Four particles on a line with contact forces, of masses 3, 1, 9 and 1

In the 1D continuum (ħ = 1), four particles with masses 3, 1, 9 and 1 have
H = p₁²/6 + p₂²/2 + p₃²/18 + p₄²/2 − 3δ(x₁₂) − δ(x₁₃) − δ(x₁₄) − 2δ(x₂₃) − δ(x₂₄) − 3δ(x₃₄).
E is the bottom of the spectrum at zero total momentum, with no exchange symmetry imposed. Here xᵢⱼ = xᵢ − xⱼ.

Final and intermediate bounds are rounded outwards (lower ones down, upper ones up). Percentage gaps come from the printed bounds.

1. Pairs. If the momentum k is conjugate to a separation x, the lowest level of ak² − gδ(x) is −g²/(4a). A sum of such terms is at least the sum of their minima, and repulsions can be dropped. If each particle splits its kinetic energy equally among its pairs, they get a = 2/9, 2/27, 2/9, 5/27, 1/3, 5/27, and E ≥ −(9/(2/9) + 1/(2/27) + 1/(2/9) + 4/(5/27) + 1/(1/3) + 9/(5/27))/4 ≥ −32.93.

2. Local energy. The kinks of ψ = exp(−0.05(45|x₁₂| + 45|x₁₃| + 15|x₁₄| + 36|x₂₃| + 10|x₂₄| + 54|x₃₄|)) cancel every δ. With the particles in a given order, ψ decays along each gap at a rate that sums the coefficients across it. Let Q = Σ (change of rate at a particle)²/(its mass). With rates in units of 0.05, Hψ/ψ = −(1/800)Q. Up to symmetry the orders are
1234: rates 105, 106, 79; Q = 105²/3 + 1² + 27²/9 + 79² = 9998
1243: rates 105, 106, 135; Q = 105²/3 + 1² + 29² + 135²/9 = 6542
1324: rates 105, 150, 79; Q = 105²/3 + 45²/9 + 71² + 79² = 15182
1342: rates 105, 150, 91; Q = 105²/3 + 45²/9 + 59² + 91² = 15662
1423: rates 105, 154, 135; Q = 105²/3 + 49² + 19² + 135²/9 = 8462
1432: rates 105, 154, 91; Q = 105²/3 + 49² + 63²/9 + 91² = 14798
2134: rates 91, 106, 79; Q = 91² + 15²/3 + 27²/9 + 79² = 14678
2143: rates 91, 106, 135; Q = 91² + 15²/3 + 29² + 135²/9 = 11222
2314: rates 91, 154, 79; Q = 91² + 63²/9 + 75²/3 + 79² = 16838
2413: rates 91, 150, 135; Q = 91² + 59² + 15²/3 + 135²/9 = 13862
3124: rates 135, 150, 79; Q = 135²/9 + 15²/3 + 71² + 79² = 13382
3214: rates 135, 154, 79; Q = 135²/9 + 19² + 75²/3 + 79² = 10502
By Barta's inequality the worst order, 2314, gives E ≥ −(1/800)·16838 ≥ −21.05.

3. The same ψ as a trial state. An order's weight is its relative multiplicity (1 unless marked) over the product of its rates:
Σ weights = 1/879270 + 1/1502550 + 1/1244250 + 1/1433250 + 1/2182950 + 1/1471470 + 1/762034 + 1/1302210 + 1/1107106 + 1/1842750 + 1/1599750 + 1/1642410 ≤ 0.0000092021,
Σ weights·Q = 9998/879270 + 6542/1502550 + 15182/1244250 + 15662/1433250 + 8462/2182950 + 14798/1471470 + 14678/762034 + 11222/1302210 + 16838/1107106 + 13862/1842750 + 13382/1599750 + 10502/1642410 ≥ 0.11815,
so E ≤ −(1/800)·0.11815/0.0000092021 ≤ −16.04.

Result: −21.05 ≤ E ≤ −16.04. Relative to the trial state's total binding, 16.04, the gaps are 105% (equal shares) and 31.2% (local energy). Orders equivalent to 2314 hold 9.8% of ψ², and those equivalent to 2134, with the largest weight, hold 14.3%.

The same argument bounds each pair of fragments. Their largest Q add up to one of these values, each shown for one split:
234 and 1: 46² + 18²/9 + 64² = 6248
134 and 2: 99²/9 + 30²/3 + 69² = 6150
124 and 3: 60²/3 + 5² + 55² = 4250
123 and 4: 90²/3 + 9²/9 + 81² = 9270
34 and 12: 54²/9 + 54² + 45²/3 + 45² = 5940
24 and 13: 10² + 10² + 45²/3 + 45²/9 = 1100
23 and 14: 36² + 36²/9 + 15²/3 + 15² = 1740
So the break-up threshold is at least −(1/800)·9270 ≥ −11.59, and the cluster is bound by at least 4.45.

Second case. Four particles with masses 1, 3, 1 and 9 have
H = p₁²/2 + p₂²/6 + p₃²/2 + p₄²/18 − 2δ(x₁₂) − 3δ(x₁₃) − 3δ(x₁₄) − δ(x₂₃) − δ(x₃₄).

1. Pairs. If each particle splits its kinetic energy equally among its attractive pairs, they get a = 1/4, 1/3, 7/36, 1/4, 7/36, and E ≥ −(4/(1/4) + 9/(1/3) + 9/(7/36) + 1/(1/4) + 1/(7/36))/4 = −689/28 ≥ −24.61.

2. Local energy. The kinks of ψ = exp(−0.15(10|x₁₂| + 10|x₁₃| + 18|x₁₄| + 5|x₂₃| + 6|x₃₄|)) cancel every δ. With rates in units of 0.15, Hψ/ψ = −(9/800)Q. Up to symmetry the orders are
1234: rates 38, 33, 24; Q = 38² + 5²/3 + 9² + 24²/9 = 4792/3
1243: rates 38, 33, 21; Q = 38² + 5²/3 + 12²/9 + 21² = 5728/3
1324: rates 38, 39, 24; Q = 38² + 1² + 15²/3 + 24²/9 = 1584
1342: rates 38, 39, 15; Q = 38² + 1² + 24²/9 + 15²/3 = 1584
1423: rates 38, 26, 21; Q = 38² + 12²/9 + 5²/3 + 21² = 5728/3
1432: rates 38, 26, 15; Q = 38² + 12²/9 + 11² + 15²/3 = 1656
2134: rates 15, 33, 24; Q = 15²/3 + 18² + 9² + 24²/9 = 544
2143: rates 15, 33, 21; Q = 15²/3 + 18² + 12²/9 + 21² = 856
2314: rates 15, 26, 24; Q = 15²/3 + 11² + 2² + 24²/9 = 264
2413: rates 15, 39, 21; Q = 15²/3 + 24²/9 + 18² + 21² = 904
3124: rates 21, 39, 24; Q = 21² + 18² + 15²/3 + 24²/9 = 904
3214: rates 21, 26, 24; Q = 21² + 5²/3 + 2² + 24²/9 = 1552/3
By Barta's inequality a worst order, 1243, gives E ≥ −(9/800)·(5728/3) = −21.48.

3. The same ψ as a trial state.
Σ weights = 1/30096 + 1/26334 + 1/35568 + 1/22230 + 1/20748 + 1/14820 + 1/11880 + 1/10395 + 1/9360 + 1/12285 + 1/19656 + 1/13104 ≤ 0.00075578,
Σ weights·Q = (4792/3)/30096 + (5728/3)/26334 + 1584/35568 + 1584/22230 + (5728/3)/20748 + 1656/14820 + 544/11880 + 856/10395 + 264/9360 + 904/12285 + 904/19656 + (1552/3)/13104 = 5072/6669 ≥ 0.76053,
so E ≤ −(9/800)·0.76053/0.00075578 ≤ −11.32.

Result: −21.48 ≤ E ≤ −11.32. Relative to the trial state's total binding, 11.32, the gaps are 117% (equal shares) and 89.8% (local energy). Orders equivalent to 1243 hold 5.0% of ψ², and those equivalent to 2314, with the largest weight, hold 14.1%.

The same argument bounds each pair of fragments. Their largest Q add up to one of these values, each shown for one split:
234 and 1: 5²/3 + 6²/9 + 11² = 400/3
134 and 2: 28² + 12²/9 + 16² = 1056
124 and 3: 28² + 10²/3 + 18²/9 = 2560/3
123 and 4: 20² + 5²/3 + 15² = 1900/3
34 and 12: 6² + 6²/9 + 10² + 10²/3 = 520/3
24 and 13: 10² + 10² = 200
23 and 14: 5²/3 + 5² + 18² + 18²/9 = 1180/3
So the break-up threshold is at least −(9/800)·1056 = −11.88, which is too low for −11.32 to prove binding.

Third case. Four particles with masses 1, 9, 1 and 3 have
H = p₁²/2 + p₂²/18 + p₃²/2 + p₄²/6 + δ(x₁₂) − 2δ(x₁₃) − 3δ(x₁₄) − 2δ(x₂₄) + δ(x₃₄).

1. Pairs. If each particle splits its kinetic energy equally among its attractive pairs, they get a = 3/4, 1/3, 5/36, and E ≥ −(4/(3/4) + 9/(1/3) + 4/(5/36))/4 = −917/60 ≥ −15.284.

2. Local energy. The kinks of ψ = exp(−0.05(−18|x₁₂| + 20|x₁₃| + 45|x₁₄| + 90|x₂₄| − 15|x₃₄|)) cancel every δ. With rates in units of 0.05, Hψ/ψ = −(1/800)Q. Up to symmetry the orders are
1234: rates 47, 155, 120; Q = 47² + 108²/9 + 35² + 120²/3 = 9530
1243: rates 47, 155, 5; Q = 47² + 108²/9 + 150²/3 + 5² = 11030
1324: rates 47, 12, 120; Q = 47² + 35² + 108²/9 + 120²/3 = 9530
1342: rates 47, 12, 72; Q = 47² + 35² + 60²/3 + 72²/9 = 5210
1423: rates 47, 77, 5; Q = 47² + 30²/3 + 72²/9 + 5² = 3110
1432: rates 47, 77, 72; Q = 47² + 30²/3 + 5² + 72²/9 = 3110
2134: rates 72, 155, 120; Q = 72²/9 + 83² + 35² + 120²/3 = 13490
2143: rates 72, 155, 5; Q = 72²/9 + 83² + 150²/3 + 5² = 14990
2314: rates 72, 77, 120; Q = 72²/9 + 5² + 43² + 120²/3 = 7250
2413: rates 72, 12, 5; Q = 72²/9 + 60²/3 + 7² + 5² = 1850
3124: rates 5, 12, 120; Q = 5² + 7² + 108²/9 + 120²/3 = 6170
3214: rates 5, 77, 120; Q = 5² + 72²/9 + 43² + 120²/3 = 7250
By Barta's inequality the worst order, 2143, gives E ≥ −(1/800)·14990 ≥ −18.738.

3. The same ψ as a trial state.
Σ weights = 1/874200 + 1/36425 + 1/67680 + 1/40608 + 1/18095 + 1/260568 + 1/1339200 + 1/55800 + 1/665280 + 1/4320 + 1/7200 + 1/46200 ≤ 0.00053929,
Σ weights·Q = 9530/874200 + 11030/36425 + 9530/67680 + 5210/40608 + 3110/18095 + 3110/260568 + 13490/1339200 + 14990/55800 + 7250/665280 + 1850/4320 + 6170/7200 + 7250/46200 ≥ 2.4983,
so E ≤ −(1/800)·2.4983/0.00053929 ≤ −5.790.

Result: −15.284 ≤ E ≤ −5.790. Relative to the trial state's total binding, 5.790, the gaps are 164% (equal shares) and 224% (local energy). Orders equivalent to 2143 hold 3.3% of ψ², and those equivalent to 2413, with the largest weight, hold 42.9%.

The same argument bounds each pair of fragments. Their largest Q (0 for one without attraction) add up to one of these values, each shown for one split:
234 and 1: 90²/9 + 105²/3 + 15² = 4800
134 and 2: 65² + 35² + 30²/3 = 5750
124 and 3: 72²/9 + 63² + 135²/3 = 10620
123 and 4: 18²/9 + 38² + 20² = 1880
34 and 12: 0
24 and 13: 90²/9 + 90²/3 + 20² + 20² = 4400
23 and 14: 45² + 45²/3 = 2700
So the break-up threshold is at least −(1/800)·10620 = −13.275, which is too low for −5.790 to prove binding.